Ground-state bootstrap of an anharmonic well in a magnetic field

A spinless particle of unit mass and charge moves in ℝ³, with ħ = 1, in a uniform field B = 2 along z. H = ½(p − A)² + V, with A = ½B(−y, x, 0) and
  V = 0.5x² + 0.5x⁴ − 2y² + y⁴ + 0.5z² + z⁴ − 0.25xy²z − 2xz − 0.25y²z².
Bound the ground energy E₀ on both sides.

Bounds, including those on V and trial energies, are rounded outwards (lower ones down, upper ones up). Widths, growth factors and percentages come from the printed numbers, and keep two significant digits.

Expanded,
  H = 0.5p_x² + 0.5p_y² + 0.5p_z² − xp_y + yp_x + 0.5x⁴ − 0.25xy²z + y⁴ − 0.25y²z² + z⁴ + x² − 2xz − 1.5y² + 0.5z².
Means are averaged over the symmetries y → −y with complex conjugation; (x, y, z) → (−x, −y, −z). The equations of motion are
  i[H, x] = p_x + y
  i[H, y] = p_y − x
  i[H, z] = p_z
  i[H, p_x] = p_y − 2x³ + 0.25y²z − 2x + 2z
  i[H, p_y] = −p_x + 0.5xyz − 4y³ + 0.5yz² + 3y
  i[H, p_z] = 0.25xy² + 0.5y²z − 4z³ + 2x − z
and stationarity gives
  O = xy: ⟨xp_y⟩ + ⟨yp_x⟩ − ⟨x²⟩ + ⟨y²⟩ = 0
  O = xp_x: ⟨p_x²⟩ + ⟨xp_y⟩ + ⟨yp_x⟩ − 2⟨x⁴⟩ + 0.25⟨xy²z⟩ − 2⟨x²⟩ + 2⟨xz⟩ = 0
  O = yp_y: ⟨p_y²⟩ − ⟨xp_y⟩ − ⟨yp_x⟩ + 0.5⟨xy²z⟩ − 4⟨y⁴⟩ + 0.5⟨y²z²⟩ + 3⟨y²⟩ = 0
  O = zp_z: ⟨p_z²⟩ + 0.25⟨xy²z⟩ + 0.5⟨y²z²⟩ − 4⟨z⁴⟩ + 2⟨xz⟩ − ⟨z²⟩ = 0
No operator lowers the ground energy, so ⟨O†[H, O]⟩ ≥ 0:
  O = x − iy: −⟨xp_y⟩ + ⟨yp_x⟩ + ⟨x²⟩ + ⟨y²⟩ + 1 ≥ 0
  O = p_x + ip_y: −⟨p_x²⟩ − ⟨p_y²⟩ + 2⟨x³p_y⟩ + 0.5⟨xyzp_x⟩ − 4⟨y³p_x⟩ + 0.5⟨yz²p_x⟩ − 0.25⟨y²zp_y⟩ + 2⟨xp_y⟩ + 3⟨yp_x⟩ − 2⟨zp_y⟩ + 3⟨x²⟩ − 0.25⟨xz⟩ + 6⟨y²⟩ − 0.25⟨z²⟩ − 0.5 ≥ 0
  O = p_x − ip_y: ⟨p_x²⟩ + ⟨p_y²⟩ − 2⟨x³p_y⟩ − 0.5⟨xyzp_x⟩ + 4⟨y³p_x⟩ − 0.5⟨yz²p_x⟩ + 0.25⟨y²zp_y⟩ − 2⟨xp_y⟩ − 3⟨yp_x⟩ + 2⟨zp_y⟩ + 3⟨x²⟩ − 0.25⟨xz⟩ + 6⟨y²⟩ − 0.25⟨z²⟩ − 0.5 ≥ 0
  O = p_x − ix: −⟨p_x²⟩ + ⟨xp_y⟩ − ⟨yp_x⟩ − 2⟨x⁴⟩ + 0.25⟨xy²z⟩ + ⟨x²⟩ + 2⟨xz⟩ + 1.5 ≥ 0
  O = p_z − iz: −⟨p_z²⟩ + 0.25⟨xy²z⟩ + 0.5⟨y²z²⟩ − 4⟨z⁴⟩ + 2⟨xz⟩ − 0.25⟨y²⟩ + 5⟨z²⟩ + 1 ≥ 0
Products of x and p are Weyl-ordered.

The lowest Landau level and V ≥ −1.396, which a sum of squares proves, give E₀ ≥ −0.396. With mixed moments, H equals 0.45 + Σ v†Gv, where the positive pivots of G's Gaussian elimination show that it is a sum of squares:
  v = (z², y², xz, x², 1), G = [1, −0.125, 0, −0.018, −0.41; −0.125, 1, −0.125, 0, −1.003; 0, −0.125, 0.036, 0, 0.13; −0.018, 0, 0, 0.5, −0.24; −0.41, −1.003, 0.13, −0.24, 1.491], pivots ≈ 1.0, 0.98, 0.020, 0.50, 0.068
    v†Gv = 0.5x⁴ − 0.25xy²z + y⁴ − 0.25y²z² + z⁴ − 0.48x² + 0.26xz − 2.006y² − 0.82z² + 1.491
  v = (ip_z, p_y, ip_x, z, iy, x), G = [0.5, −0.174, 0, 0.755, 0, −0.465; −0.174, 0.5, −0.461, 0, −0.467, −0.5; 0, −0.461, 0.5, −0.291, 0.5, 0.719; 0.755, 0, −0.291, 1.32, −0.288, −1.13; 0, −0.467, 0.5, −0.288, 0.506, 0.719; −0.465, −0.5, 0.719, −1.13, 0.719, 1.48], pivots ≈ 0.50, 0.44, 0.016, 0.0084, 0.0034, 0.0036
    v†Gv = 0.5p_x² + 0.5p_y² + 0.5p_z² − xp_y + yp_x + 1.48x² − 2.26xz + 0.506y² + 1.32z² − 1.941
So E₀ ≥ 0.45.

By themselves, squares O†O with O above weight 2 add nothing, since their leading terms can't cancel. They count in the rows that impose both ⟨O†O⟩ ≥ 0 and ⟨O†[H, O]⟩ ≥ 0. The weights are 1 for x, y and z and 2 for each momentum. The table has the least and greatest ⟨H⟩ that the constraints allow, for all O up to a weight, from exactly checked semidefinite duals. The width between them is relative to E₀ − min V ≈ 2.99.

constraints | free moments | lower | upper | width | seconds
squares only | 21 | 0.53 | none | — | 0.03
both, weight 2 | 20 | 0.53 | 2.27 | 0.58 | 0.08
both, weight 3 | 56 | 1.540 | 1.82 | 0.094 | 0.3
both, weight 4 | 121 | 1.59096 | 1.655 | 0.021 | 4
both, weight 5 | 245 | 1.591902 | 1.59248 | 1.9×10⁻⁴ | 63

A trial state with 24 oscillator states a mode gives E₀ ≤ 1.591928. With constraints left out at weight 4, each bound's distance from the opposite end of the best interval, [1.591902, 1.591928], grows by the factor in brackets:

restriction | lower | upper
momenta appear in no product | 1.45 (×150) | 2.10 (×8.1)
no product of two momenta | 1.5837 (×8.5) | 1.677 (×1.3)
no O above weight 2 mixes variables | 1.534 (×60) | 1.74 (×2.3)
⟨O†[H, O]⟩ ≥ 0 only to weight 3, stationarity kept | 1.540 (×54) | 1.82 (×3.6)
⟨O†O⟩ only to weight 3 | 1.560 (×33) | 1.71 (×1.9)

With ⟨H⟩ at most the trial state's energy, the constraints bound other means, beside uncertified values.

mean of | certified at weight 4 | an optimum with squares only
L = xp_y − yp_x | [0.168, 0.191] | 0.66
x² + y² | [0.858, 0.875] | 1.59
x² − y² | [−0.306, −0.290] | −0.62
(x² + y²)² | [1.290, 1.328] | 2.54

The trial states (x + iy)ᵐ exp(−(x² + y²)/4v − z²/1.04) have energies
  m = 0: 0.25/v + 26441/32500 − 0.565v + 4.5v² ≤ 1.875 at v = 0.33
  m = 1: 0.5/v − 6059/32500 − 1.13v + 13.5v² ≤ 2.342 at v = 0.28
At B = 0, weight 4 and a trial state put the ground energy in [1.20969, 1.21031], so the diamagnetic shift is in [0.381592, 0.382238]. Keeping the zero-field state adds B²⟨x² + y²⟩/8 ≈ 0.489, which is 28% above the shift's upper bound. In other fields, at weight 4:

B | E₀ | ⟨xp_y − yp_x⟩
1 | [1.312, 1.396] | [0.05, 0.18]
3 | [1.972, 2.017] | [0.32, 0.78]
4 | [2.384, 2.435] | [0.65, 1.40]